The π population of C2 in pyrimidinium from density matrices under an energy cap

Pyrimidinium, C₄H₅N₂⁺, is the planar ring NH–CH–N–CH–CH–CH, numbered 1 to 6 in that order. The ring atoms lie on a circle in the yz plane, with z pointing from its centre to N1 and numbers increasing from +z towards +y, and outside bonds are radial. It has N1–C2 = 1.35, C2–N3 = 1.31, N3–C4 = 1.34, C4–C5 = 1.41, C5–C6 = 1.39, C6–N1 = 1.35, N–H = 1.01 and C–H = 1.09 Å. Ĥ is the Coulomb Hamiltonian of 6 π electrons (36 more are frozen) in 6 orbitals: π₁² π₂² π₃² of Hartree–Fock (RHF) in cc-pVDZ, and the 3 virtual π combinations closest to the STO-3G space. Its rounded integrals define a finite-basis problem, not the continuum one. Energies are in mEh, with totals counted from E(RHF) = −263.070 Eh. The Fock levels are π₁ −823 (46% on N1), π₂ −659 (41% on N3), π₃ −588 (43% on C5), π₄ −62 (39% on C4), π₅ −4 (32% on C2) and π₆ 200 (25% on C4). Percentages are uncertified weights of orbitals on atoms and, below, of vectors in excitations i → a of the RHF determinant (only the largest are listed).

ψ is the lowest of 175 ¹A′ states (in Cs), and A is the π population of C2, the number of electrons in its atomic orbital. Operators are projected on these states. Atomic orbitals are the valence STO-3G functions, projected on the active orbitals and Löwdin-orthogonalized. Enclose ⟨A⟩ in ψ by semidefinite programs over the 372 elements of the one- and two-electron density matrices, given the electron number N, the spin S and an upper bound U on the energy. Bounds are rounded outwards. Widths are taken from the printed bounds; other table entries, intermediate steps and diagnostics use unrounded values.

The one-electron matrix of A has the rounded eigenvalues 0 (×5), 1. Filling the unrounded ones from either end with 3 pairs gives A₋ = 0 ≤ A ≤ A₊ = 2. Shell by shell, RHF gives 2×0.1959 (π₁) + 2×0.0254 (π₂) + 2×0.1780 (π₃) ≈ 0.799. Every state has ⟨O†O⟩ ≥ 0 for O ~ aa (D), a†a† (Q) and a†a (G), and ⟨O†O + OO†⟩ ≥ 0 for aaa (T1) and a†aa (T2). For O ~ a†a that keep its spin and spatial symmetry, the eigenstate ψ also obeys 15 Brillouin equations ⟨[Ĥ, O]⟩ = 0 (B) and, being the lowest, stability, ⟨[O†, [Ĥ, O]]⟩ ≥ 0 (St). So ⟨A⟩ lies between the extremes of A over all density matrices that pass these tests and have ⟨Ĥ⟩ ≤ U; no gap is needed. With U = −65.06, from full CI, verified dual solutions give these intervals, whose widths are in units of 0.0519, the distance from RHF's 0.7985 to the uncertified true 0.8504:
conditions | largest block | seconds | energy ≥ | ⟨A⟩ | width
D and occupations ≤ 2 | 21 | 0.19 | −1183 | [A₋, A₊] | 39
DQ | 21 | 0.29 | −319 | [0.40, 1.44] | 20
DQG | 36 | 0.85 | −78 | [0.66, 1.05] | 7.5
DQG + B | 36 | 0.80 | −78 | [0.79, 0.93] | 2.7
DQG + T1 + T2 | 216 | 17 | −65.45 | [0.816, 0.886] | 1.3
DQG + T1 + T2 + B | 216 | 15 | −65.45 | [0.840, 0.863] | 0.44

B removes 64% of the DQG width. It cannot raise the energy bound, since the relaxed set is closed under orbital rotations. T1 and T2 take the distance from that bound to U from 12.94 to 0.39, for which a square-root law predicts a width of 0.39×√(0.39/12.94) ≈ 0.068; it is 0.07. Keeping occupations between 0 and 2, DQG + B gives [0.77, 0.96] without D, [0.78, 0.96] without Q and [0.61, 1.31] without G.

On states of this N and S, with the squares O†O sorted by O's spin, the DQG certificates read, with rounded multipliers, A − 0.66 ⪰ 0.00758(U − Ĥ) + squares, whose mean in ψ includes 36% from singlet G, 26% from triplet G and 19% from singlet D; and 1.05 − A ⪰ 0.00747(U − Ĥ) + squares, whose mean in ψ includes 35% from singlet G, 28% from triplet G and 22% from singlet Q. DQG's extreme one-electron density matrices (uncertified) differ most in:
element | of A | at the minimum | in ψ | at the maximum
π₃–π₄ | 0.162 | −0.087 | 0.022 | 0.118
π₃–π₅ | 0.237 | −0.070 | 0.037 | 0.135
π₁–π₅ | 0.249 | −0.064 | 0.008 | 0.080
π₁–π₄ | 0.17 | −0.046 | 0.029 | 0.096
The minimum has |⟨[Ĥ, O]⟩| = 120 for the rotation of π₁ into π₅, and a violated doublet T2 condition, led by a†(π₄) a(π₆) a(π₃). The maximum has |⟨[Ĥ, O]⟩| = 120 for the rotation of π₁ into π₅, and a violated doublet T2 condition, led by a†(π₄) a(π₆) a(π₃).

Looser caps give these intervals, beside the extremes over genuine states under the same cap:
cap U | all ¹A′ states (uncertified) | DQG | DQG + B | DQG + B + St
none | – | [A₋, A₊] | [0.00, 2.00] | [0.31, 1.63]
0 (RHF) | [0.41, 1.29] | [0.38, 1.33] | [0.68, 1.06] | [0.68, 1.06]
−61.1 (CISD) | [0.74, 0.96] | [0.63, 1.08] | [0.78, 0.94] | [0.78, 0.94]
−65.06 (full CI) | [0.8467, 0.8542] | [0.66, 1.05] | [0.79, 0.93] | [0.79, 0.93]

Under the RHF and CISD caps, DQG + B gives a narrower interval than perfect knowledge of which density matrices belong to states would. With no cap, B and St leave 66% of DQG's interval, and B alone 100%. The RHF value, 0.7985, is first excluded by DQG + T1 + T2, and DQG + T1 + T2 + B proves that correlation in this space raises ⟨A⟩ by 0.041 to 0.065.